Chiral 4-state clock chain, with J₁, J₂, J₃ and D₂

An infinite chain has angles φ that are multiples of 90°. The energy is the sum over i of w = J₁·cos(φᵢ − φᵢ₋₁) + J₂·cos(φᵢ − φᵢ₋₂) + J₃·cos(φᵢ − φᵢ₋₃) + D₂·cos(φᵢ − φᵢ₋₂ − 90°). Bound the least energy per site, E₀, over all sequences, for (J₁, J₂, J₃, D₂) = (1, 9, −6, 6), (9, 4, 2, 4) and (−5, 3, −2, −4).

Only the turns φᵢ − φᵢ₋₁ matter. Write each as a digit, in units of 90°. A sequence is a walk v → v′ on 16 states, the last two symbols, and w(x) is the cost of appending x. For any function u, u(v′) − u(v) telescopes, so E₀ ≥ min [w + u(v′) − u(v)] over all steps. Any cycle's mean cost is an upper bound, and the best u reaches the minimum mean cycle.

For (1, 9, −6, 6), no step is cheaper than appending 2 to 20, so E₀ ≥ −1 − 9 − 6 = −16. Let fₖ(v) = min [w + fₖ₋₁(v′)], with f₀ = 0, be the least cost of k steps from v.

v | w(0) | w(1) | w(2) | w(3) | f₁ | f₂ | f₃ | f₄
00 | 4 | 6 | −4 | −6 | −6 | −11 | −25 | −38
01 | 7 | −3 | −7 | 3 | −7 | −19 | −34 | −47
02 | −2 | −6 | 2 | 6 | −6 | −21 | −34 | −46
03 | −5 | 3 | 5 | −3 | −5 | −15 | −21 | −36
10 | 10 | 12 | −10 | −12 | −12 | −17 | −31 | −44
11 | 13 | −9 | −13 | 9 | −13 | −25 | −40 | −53
12 | −8 | −12 | 8 | 12 | −12 | −27 | −40 | −52
13 | −11 | 9 | 11 | −9 | −11 | −21 | −27 | −42
20 | 16 | 6 | −16 | −6 | −16 | −22 | −37 | −50
21 | 7 | −15 | −7 | 15 | −15 | −28 | −40 | −55
22 | −14 | −6 | 14 | 6 | −14 | −30 | −36 | −51
23 | −5 | 15 | 5 | −15 | −15 | −24 | −33 | −42
30 | 10 | 0 | −10 | 0 | −10 | −16 | −31 | −44
31 | 1 | −9 | −1 | 9 | −9 | −22 | −34 | −49
32 | −8 | 0 | 8 | 0 | −8 | −24 | −30 | −45
33 | 1 | 9 | −1 | −9 | −9 | −18 | −27 | −36

Cutting the walk into free pieces of k steps gives E₀ ≥ min fₖ/k = −16, −15, −40/3, −55/4. Karp's algorithm finds the cycle (112), which gives E₀ ≤ −40/3, leaving gaps of 9.8%, 6.1%, 0, 1.5%. Gaps are relative to the full range of the energy per site, from the minimum to the maximum mean cycle, 82/3. Take u = min [fₖ + (40/3)k] over k = 0 to 4. Then no excess Δ = w + u(v′) − u(v) + 40/3 is negative:

v | u | Δ(0) | Δ(1) | Δ(2) | Δ(3)
00 | 0 | 52/3 | 58/3 | 28/3 | 22/3
01 | 0 | 61/3 | 31/3 | 6 | 49/3
02 | 0 | 26/3 | 17/3 | 12 | 53/3
03 | 0 | 25/3 | 49/3 | 55/3 | 31/3
10 | 0 | 70/3 | 76/3 | 10/3 | 4/3
11 | 0 | 79/3 | 13/3 | 0 | 67/3
12 | −1/3 | 3 | 0 | 55/3 | 24
13 | 0 | 7/3 | 67/3 | 73/3 | 13/3
20 | −8/3 | 32 | 22 | 0 | 10
21 | −5/3 | 22 | 0 | 23/3 | 30
22 | −10/3 | 0 | 9 | 82/3 | 21
23 | −5/3 | 10 | 30 | 20 | 0
30 | 0 | 70/3 | 40/3 | 10/3 | 40/3
31 | 0 | 43/3 | 13/3 | 12 | 67/3
32 | 0 | 8/3 | 35/3 | 18 | 35/3
33 | 0 | 43/3 | 67/3 | 37/3 | 13/3

Δ vanishes along 12 → 21 → 11 → 12, which repeats (112), so E₀ = (3J₃ − J₁ − J₂ − 2D₂)/3 = −40/3. No other cycle ties. A cheapest fault, …(112) 1112 (112)…, pays 13/3 on 11 → 11. Now vary D₂ alone. As E₀ is concave, certificates at the crossings and limits (not shown) prove the whole table.

a ground state | E₀ | range
(23) | (2D₂ − 7)/2 | D₂ ≤ −35/2
(233) | (2D₂ − 28)/3 | −35/2 ≤ D₂ ≤ 0
(112) | (−28 − 2D₂)/3 | 0 ≤ D₂ ≤ 35/2
(12) | (−7 − 2D₂)/2 | D₂ ≥ 35/2

For (9, 4, 2, 4), no step is cheaper than appending 2 to 00, so E₀ ≥ −9 − 4 − 2 = −15.

v | w(0) | w(1) | w(2) | w(3) | f₁ | f₂ | f₃ | f₄
00 | 15 | 4 | −15 | −4 | −15 | −19 | −32 | −37
01 | 13 | −6 | −13 | 6 | −13 | −18 | −28 | −35
02 | 3 | −4 | −3 | 4 | −4 | −17 | −22 | −32
03 | 5 | 6 | −5 | −6 | −6 | −11 | −24 | −29
10 | 13 | 2 | −13 | −2 | −13 | −17 | −30 | −35
11 | 11 | −4 | −11 | 4 | −11 | −16 | −26 | −33
12 | 5 | −2 | −5 | 2 | −5 | −15 | −22 | −30
13 | 7 | 4 | −7 | −4 | −7 | −13 | −26 | −31
20 | 11 | 4 | −11 | −4 | −11 | −15 | −28 | −33
21 | 13 | −2 | −13 | 2 | −13 | −18 | −28 | −35
22 | 7 | −4 | −7 | 4 | −7 | −17 | −24 | −32
23 | 5 | 2 | −5 | −2 | −5 | −13 | −24 | −29
30 | 13 | 6 | −13 | −6 | −13 | −17 | −30 | −35
31 | 15 | −4 | −15 | 4 | −15 | −20 | −30 | −37
32 | 5 | −6 | −5 | 6 | −6 | −19 | −24 | −34
33 | 3 | 4 | −3 | −4 | −4 | −11 | −22 | −27

So E₀ ≥ min fₖ/k = −15, −10, −32/3, −37/4. Karp's algorithm finds the cycle (12), which gives E₀ ≤ −15/2, leaving gaps of 33%, 11%, 14%, 7.8%. Gaps are relative to the full range, 45/2. Take u = min [fₖ + (15/2)k] over k = 0 to 4. Then no excess Δ = w + u(v′) − u(v) + 15/2 is negative:

v | u | Δ(0) | Δ(1) | Δ(2) | Δ(3)
00 | −19/2 | 45/2 | 31/2 | 0 | 23/2
01 | −11/2 | 37/2 | 7/2 | 0 | 31/2
02 | −2 | 7 | 0 | 9/2 | 12
03 | −3/2 | 13/2 | 15/2 | 0 | 3
10 | −15/2 | 37/2 | 23/2 | 0 | 23/2
11 | −7/2 | 29/2 | 7/2 | 0 | 23/2
12 | 0 | 7 | 0 | 1/2 | 8
13 | −7/2 | 21/2 | 15/2 | 0 | 7
20 | −11/2 | 29/2 | 23/2 | 0 | 15/2
21 | −11/2 | 37/2 | 15/2 | 0 | 23/2
22 | −2 | 11 | 0 | 1/2 | 12
23 | −3/2 | 13/2 | 7/2 | 0 | 7
30 | −15/2 | 37/2 | 31/2 | 0 | 15/2
31 | −15/2 | 45/2 | 15/2 | 0 | 31/2
32 | −4 | 11 | 0 | 9/2 | 16
33 | 0 | 3 | 4 | 1/2 | 7/2

Δ vanishes along 12 → 21 → 12, which repeats (12), so E₀ = (J₃ − J₁ − 2D₂)/2 = −15/2. No other cycle ties. A cheapest fault, …(12) 212 (12)…, pays 1/2 on 12 → 22. Now vary D₂ alone.

a ground state | E₀ | range
(23) | (2D₂ − 7)/2 | D₂ ≤ −7/2
(2) | −7 | −7/2 ≤ D₂ ≤ 7/2
(12) | (−7 − 2D₂)/2 | D₂ ≥ 7/2

For (−5, 3, −2, −4), no step is cheaper than appending 0 to 31, so E₀ ≥ −5 − 2 − 4 = −11.

v | w(0) | w(1) | w(2) | w(3) | f₁ | f₂ | f₃ | f₄
00 | −4 | −4 | 4 | 4 | −4 | −13 | −17 | −24
01 | −9 | −1 | 9 | 1 | −9 | −11 | −20 | −24
02 | −6 | 4 | 6 | −4 | −6 | −10 | −19 | −21
03 | −1 | 1 | 1 | −1 | −1 | −10 | −16 | −21
10 | −2 | −2 | 2 | 2 | −2 | −11 | −15 | −22
11 | −7 | −3 | 7 | 3 | −7 | −10 | −18 | −22
12 | −8 | 2 | 8 | −2 | −8 | −12 | −21 | −23
13 | −3 | 3 | 3 | −3 | −3 | −9 | −18 | −20
20 | 0 | −4 | 0 | 4 | −4 | −13 | −15 | −24
21 | −9 | −5 | 9 | 5 | −9 | −12 | −20 | −24
22 | −10 | 4 | 10 | −4 | −10 | −14 | −23 | −25
23 | −1 | 5 | 1 | −5 | −5 | −8 | −16 | −20
30 | −2 | −6 | 2 | 6 | −6 | −15 | −17 | −26
31 | −11 | −3 | 11 | 3 | −11 | −13 | −22 | −26
32 | −8 | 6 | 8 | −6 | −8 | −12 | −21 | −23
33 | 1 | 3 | −1 | −3 | −3 | −9 | −14 | −22

So E₀ ≥ min fₖ/k = −11, −15/2, −23/3, −13/2. Karp's algorithm finds the cycle (01), which gives E₀ ≤ −11/2, leaving gaps of 35%, 13%, 14%, 6.5%. Gaps are relative to the full range, 31/2. Take u = min [fₖ + (11/2)k] over k = 0 to 4. Then no excess Δ = w + u(v′) − u(v) + 11/2 is negative:

v | u | Δ(0) | Δ(1) | Δ(2) | Δ(3)
00 | −2 | 3/2 | 0 | 9 | 23/2
01 | −7/2 | 0 | 13/2 | 27/2 | 17/2
02 | −5/2 | 0 | 17/2 | 15/2 | 4
03 | 0 | 1/2 | 1 | 2 | 9/2
10 | 0 | 3/2 | 0 | 5 | 15/2
11 | −3/2 | 0 | 5/2 | 19/2 | 17/2
12 | −9/2 | 0 | 17/2 | 23/2 | 8
13 | −3/2 | 0 | 9/2 | 11/2 | 4
20 | −2 | 11/2 | 0 | 5 | 23/2
21 | −7/2 | 0 | 5/2 | 27/2 | 25/2
22 | −13/2 | 0 | 25/2 | 31/2 | 8
23 | 0 | 1/2 | 5 | 2 | 1/2
30 | −4 | 11/2 | 0 | 9 | 31/2
31 | −11/2 | 0 | 13/2 | 35/2 | 25/2
32 | −9/2 | 0 | 25/2 | 23/2 | 4
33 | 0 | 5/2 | 3 | 0 | 5/2

Δ vanishes along 01 → 10 → 01, which repeats (01), so E₀ = (J₁ − J₃ + 2D₂)/2 = −11/2. No other cycle ties. A cheapest fault, …(01) 001 (01)…, pays 3/2 on 10 → 00. Now vary J₃ alone.

a ground state | E₀ | range
(0) | J₃ − 2 | J₃ ≤ −3
(01) | (−13 − J₃)/2 | −3 ≤ J₃ ≤ 7/3
(011) | (−16 − 3J₃)/3 | J₃ ≥ 7/3